Lehmann's and Ritz's bounds from two functions for a quadratic-plus-quartic potential in two dimensions

(a) A particle in two dimensions has H = −∇² + V with V = r⁴/10 + r² (ħ²/2m = 1). E₀ < E₁ < … are its levels with angular momentum ℓ = 1. Enclose E₀ and E₁ with 2 × 2 matrices.
(b) As in (a), with V = r⁴/2 + r².
(c) As in (a), with V = r⁴ + r².

Bounds, including those on roots, are rounded outwards (lower ones down, upper ones up). Percentage gaps come from the rounded numbers as printed.

(a) Writing ψ = re^(iθ)f(r) makes f a radial function in 4 dimensions, with ∇²f = f″ + 3f′/r and weight r³.

The harmonic potential V₀ = 16r²/9 has levels eₙ = (4/3)(4n + 4). Since
  V − V₀ + 14/9 = r⁴/10 − 7r²/9 + 14/9 = (7/72)(r² − 4)² + r⁴/360 ≥ 0
min–max gives E₂ ≥ 16 − 14/9 = 130/9.

Put K = H − 130/9, and take χ₁ = φ = e^(−3r²/4) and χ₂ = r²φ. Then Kχ₁ = (r⁴/10 − 5r²/4 − 76/9)φ and Kχ₂ = (r⁶/10 − 5r⁴/4 − 22r²/9 − 8)φ. Averaging over the normalized φ², ⟨rⁿ⁺²⟩/⟨rⁿ⟩ = (n + 4)/3, so ⟨r²⟩ = 4/3, ⟨r⁴⟩ = 8/3, ⟨r⁶⟩ = 64/9, ⟨r⁸⟩ = 640/27, ⟨r¹⁰⟩ = 2560/27 and ⟨r¹²⟩ = 35840/81. Then
  A₁₁ = (χ₁, Kχ₁) = ⟨r⁴/10 − 5r²/4 − 76/9⟩ = 4/15 − 5/3 − 76/9 = −443/45
  A₁₂ = (χ₁, Kχ₂) = ⟨r⁶/10 − 5r⁴/4 − 22r²/9 − 8⟩ = 32/45 − 10/3 − 88/27 − 8 = −1874/135
  A₂₂ = (χ₂, Kχ₂) = ⟨r⁸/10 − 5r⁶/4 − 22r⁴/9 − 8r²⟩ = 64/27 − 80/9 − 176/27 − 32/3 = −640/27
  B₁₁ = (Kχ₁, Kχ₁) = ⟨r⁸/100 − r⁶/4 − 91r⁴/720 + 190r²/9 + 5776/81⟩ = 32/135 − 16/9 − 91/270 + 760/27 + 5776/81 = 79039/810
  B₁₂ = (Kχ₁, Kχ₂) = ⟨r¹⁰/100 − r⁸/4 + 341r⁶/720 + 1153r⁴/90 + 2482r²/81 + 608/9⟩ = 128/135 − 160/27 + 1364/405 + 4612/135 + 9928/243 + 608/9 = 171272/1215
  B₂₂ = (Kχ₂, Kχ₂) = ⟨r¹²/100 − r¹⁰/4 + 773r⁸/720 + 203r⁶/45 + 2104r⁴/81 + 352r²/9 + 64⟩ = 1792/405 − 640/27 + 6184/243 + 12992/405 + 16832/243 + 1408/27 + 64 = 90584/405
and the overlaps are S = [[1, 4/3], [4/3, 8/3]]. A is negative definite, with determinant 740924/18225.

Write E = 130/9 − s. Ritz's det(A + sS) = 0 is 4050s² − 58950s + 185231 = 0, with roots of at least 9.96664 and 4.58891. Lehmann's det(B + sA) = 0 is 15003711s² − 221890842s + 721102877 = 0, with roots of at most 9.96698 and 4.82209. The latter is Ritz's method for 1/K on the vectors Kχ, and gives lower bounds on E₀ and E₁, since K has no third negative level.

So 4.47746 ≤ E₀ ≤ 4.47781 and 9.62235 ≤ E₁ ≤ 9.85554, gaps of 0.0067% and 4.5% of the numerical spacing. The uncertified numerical values are 4.477600 and 9.686542.

(b) The harmonic potential V₀ = 4r² has levels eₙ = 2(4n + 4). Since
  V − V₀ + 9/2 = r⁴/2 − 3r² + 9/2 = (1/2)(r² − 3)² ≥ 0
min–max gives E₂ ≥ 24 − 9/2 = 39/2.

Put K = H − 39/2, and take χ₁ = φ = e^(−r²) and χ₂ = r²φ. Then Kχ₁ = (r⁴/2 − 3r² − 23/2)φ and Kχ₂ = (r⁶/2 − 3r⁴ − 7r²/2 − 8)φ. Averaging over the normalized φ², ⟨rⁿ⁺²⟩/⟨rⁿ⟩ = (n + 4)/4, so ⟨r²⟩ = 1, ⟨r⁴⟩ = 3/2, ⟨r⁶⟩ = 3, ⟨r⁸⟩ = 15/2, ⟨r¹⁰⟩ = 45/2 and ⟨r¹²⟩ = 315/4. Then
  A₁₁ = (χ₁, Kχ₁) = ⟨r⁴/2 − 3r² − 23/2⟩ = 3/4 − 3 − 23/2 = −55/4
  A₁₂ = (χ₁, Kχ₂) = ⟨r⁶/2 − 3r⁴ − 7r²/2 − 8⟩ = 3/2 − 9/2 − 7/2 − 8 = −29/2
  A₂₂ = (χ₂, Kχ₂) = ⟨r⁸/2 − 3r⁶ − 7r⁴/2 − 8r²⟩ = 15/4 − 9 − 21/4 − 8 = −37/2
  B₁₁ = (Kχ₁, Kχ₁) = ⟨r⁸/4 − 3r⁶ − 5r⁴/2 + 69r² + 529/4⟩ = 15/8 − 9 − 15/4 + 69 + 529/4 = 1523/8
  B₁₂ = (Kχ₁, Kχ₂) = ⟨r¹⁰/4 − 3r⁸ + 3r⁶/2 + 41r⁴ + 257r²/4 + 92⟩ = 45/8 − 45/2 + 9/2 + 123/2 + 257/4 + 92 = 1643/8
  B₂₂ = (Kχ₂, Kχ₂) = ⟨r¹²/4 − 3r¹⁰ + 11r⁸/2 + 13r⁶ + 241r⁴/4 + 56r² + 64⟩ = 315/16 − 135/2 + 165/4 + 39 + 723/8 + 56 + 64 = 3885/16
and the overlaps are S = [[1, 1], [1, 3/2]]. A is negative definite, with determinant 353/8.

Write E = 39/2 − s. Ritz's det(A + sS) = 0 is 4s² − 81s + 353 = 0, with roots of at least 13.9019 and 6.348. Lehmann's det(B + sA) = 0 is 5648s² − 115806s + 517957 = 0, with roots of at most 13.9121 and 6.5919.

So 5.5879 ≤ E₀ ≤ 5.5981 and 12.9081 ≤ E₁ ≤ 13.1520, gaps of 0.14% and 3.3% of the numerical spacing. The uncertified numerical values are 5.59002 and 13.03410.

(c) The harmonic potential V₀ = 25r²/4 has levels eₙ = (5/2)(4n + 4). Since
  V − V₀ + 441/64 = r⁴ − 21r²/4 + 441/64 = (r² − 21/8)² ≥ 0
min–max gives E₂ ≥ 30 − 441/64 = 1479/64 > 23.

Put K = H − 23, and take χ₁ = φ = e^(−5r²/4) and χ₂ = r²φ. Then Kχ₁ = (r⁴ − 21r²/4 − 13)φ and Kχ₂ = (r⁶ − 21r⁴/4 − 3r² − 8)φ. Averaging over the normalized φ², ⟨rⁿ⁺²⟩/⟨rⁿ⟩ = (n + 4)/5, so ⟨r²⟩ = 4/5, ⟨r⁴⟩ = 24/25, ⟨r⁶⟩ = 192/125, ⟨r⁸⟩ = 384/125, ⟨r¹⁰⟩ = 4608/625 and ⟨r¹²⟩ = 64512/3125. Then
  A₁₁ = (χ₁, Kχ₁) = ⟨r⁴ − 21r²/4 − 13⟩ = 24/25 − 21/5 − 13 = −406/25
  A₁₂ = (χ₁, Kχ₂) = ⟨r⁶ − 21r⁴/4 − 3r² − 8⟩ = 192/125 − 126/25 − 12/5 − 8 = −1738/125
  A₂₂ = (χ₂, Kχ₂) = ⟨r⁸ − 21r⁶/4 − 3r⁴ − 8r²⟩ = 384/125 − 1008/125 − 72/25 − 32/5 = −1784/125
  B₁₁ = (Kχ₁, Kχ₁) = ⟨r⁸ − 21r⁶/2 + 25r⁴/16 + 273r²/2 + 169⟩ = 384/125 − 2016/125 + 3/2 + 546/5 + 169 = 66661/250
  B₁₂ = (Kχ₁, Kχ₂) = ⟨r¹⁰ − 21r⁸/2 + 185r⁶/16 + 76r⁴ + 81r² + 104⟩ = 4608/625 − 4032/125 + 444/25 + 1824/25 + 324/5 + 104 = 146648/625
  B₂₂ = (Kχ₂, Kχ₂) = ⟨r¹² − 21r¹⁰/2 + 345r⁸/16 + 31r⁶/2 + 93r⁴ + 48r² + 64⟩ = 64512/3125 − 48384/625 + 1656/25 + 2976/125 + 2232/25 + 192/5 + 64 = 702992/3125
and the overlaps are S = [[1, 4/5], [4/5, 24/25]]. A is negative definite, with determinant 600876/15625.

Write E = 23 − s. Ritz's det(A + sS) = 0 is 1250s² − 29750s + 150219 = 0, with roots of at least 16.5297 and 7.2702. Lehmann's det(B + sA) = 0 is 1251825s² − 30405985s + 160453246 = 0, with roots of at most 16.5399 and 7.7496.

So 6.4601 ≤ E₀ ≤ 6.4703 and 15.2504 ≤ E₁ ≤ 15.7298, gaps of 0.11% and 5.3% of the numerical spacing. The uncertified numerical values are 6.46291 and 15.48277.